Band bottom of a square array of quantum dots with plane group p4

A particle in the infinite continuum has H = −∇²/(4π²) + V. The cell is spanned by perpendicular vectors of length 1. With centres in fractional coordinates, V = −1.5 in squares of side 0.34 (parallel to the axes) centred at (0.2, 0.35), (0.35, 0.8), (0.65, 0.2) and (0.8, 0.65); and V = 0 elsewhere. Bound its least energy E₀.

Bounds are rounded outwards (lower ones down, upper ones up), and each term in a sum's upper bound is rounded up. Percentage widths come from the printed numbers.

The squares fill f = 4×0.34² ≈ 0.4624 of the cell. So ⟨V⟩ ≈ −0.6936, its variance is σ² ≈ 0.5593, and −1.5 ≤ E₀ ≤ −0.693. Wave vectors are listed in the reciprocal basis, so exp(2πi G·r) is periodic for integers G = (h, j), and |G|² = h² + j². The ground state is periodic, and every wave but the constant has kinetic energy t = |G|² ≥ 1. Temple's bound is ⟨V⟩ − σ²/(1 − 1.5 − ⟨V⟩) ≥ −3.59, no better than min V. Capping all those t at 1 lowers H to 1 + V minus the projector on the constant. So E is a lower bound if 1 + V − E is positive, with harmonic mean at least 1. At E = −1.12 that mean is 1/(0.4624/0.62 + 0.5376/2.12) ≈ 1.0006.

The Fourier coefficients are V(G) = V f F S, where F is the product of sin x/x at x = π × side × each Cartesian component of G, and S is the mean of exp(−2πi G·r) over the centres. Let w sum |V(G)|² over a set of equivalent G, so that by Parseval the w total σ². Among the first shells, it vanishes for (1, 3). Off the constant, H ≥ t − 1.5, so by the Schur complement any E below −0.5 with Σ w/(t − 1.5 − E) ≤ ⟨V⟩ − E is a lower bound. Try E = −0.875, with F and w calculated from unrounded values:

G | count | t | F | S | w | w/(t − 0.625) ≤
(1, 0) | 4 | 1 | 0.820 | −0.139 | 0.0252 | 0.0672
(1, 1) | 4 | 2 | 0.673 | −0.182 | 0.02876 | 0.0210
(2, 0) | 4 | 4 | 0.395 | −0.559 | 0.09394 | 0.0279
(2, 1) | 4 | 5 | 0.324 | −0.5 | 0.05058 | 0.0116
(1, 2) | 4 | 5 | 0.324 | 0.880 | 0.1567 | 0.0359
(2, 2) | 4 | 8 | 0.156 | 0.25 | 0.00293 | 0.0004
(3, 0) | 4 | 9 | −0.020 | 0.071 | 3.73×10⁻⁶ | 0.0001
(3, 1) | 4 | 10 | −0.016 | 0.769 | 0.000294 | 0.0001

The remaining 0.201, or 36% of σ², has t ≥ 13 and adds at most 0.0163. The total, 0.1805, is under ⟨V⟩ − E ≥ 0.1813, so E₀ ≥ −0.875, which beats −1.12.

Now keep all waves below t = Λ, and write [g] for a function's matrix in them. Schur's bound subtracts ([V²] − [V]²)/(Λ − 1.5 − E) from [V]. Capping the kinetic energy at Λ replaces [V] by [1/(Λ + V − E)]⁻¹ − Λ + E, since a positive g is at least [1/g]⁻¹. Either way, E is a lower bound if t plus that matrix has no eigenvalue below E.

waves | Λ | Ritz (upper) | Schur | capped | width/(⟨V⟩ − E₀) | time
1 | 1 | −0.69 | −1.36 | −1.12 | 412% | 3 ms
9 | 4 | −0.72 | −0.89 | −0.86 | 134% | 4 ms
21 | 8 | −0.791 | −0.819 | −0.817 | 25% | 4 ms
69 | 25 | −0.7958 | −0.8015 | −0.8013 | 5.3% | 10 ms
193 | 64 | −0.7977 | −0.7990 | −0.7990 | 1.2% | 46 ms
593 | 193 | −0.79805 | −0.79828 | −0.79828 | 0.22% | 0.7 s

So −0.79828 ≤ E₀ ≤ −0.79805. The table's percentages take ⟨V⟩ − E₀ as 0.10445. From 69 waves on, the width falls about as Λ^−1.6. The Ritz state has kinetic energy 0.098, and 60% of its weight in the squares, which fill 46%.

Second-order perturbation theory has Σw/t ≈ 0.0252 + 0.0144 + 0.0235 + 0.0101 + 0.0313 + 0.0004 + 4×10⁻⁷ + 3×10⁻⁵, plus at most 0.0155. Its energy, in [−0.815, −0.798], isn't placed on either side of E₀ by these bounds.

At other strengths:

V scaled by | ⟨V⟩ | capped, one wave | E₀ from 193 waves
−1 | 0.694 | 0.317 | [0.5784, 0.5795]
0.25 | −0.173 | −0.209 | [−0.1803, −0.1802]
1 | −0.694 | −1.120 | [−0.7990, −0.7977]
4 | −2.774 | −5.505 | [−4.116, −4.102]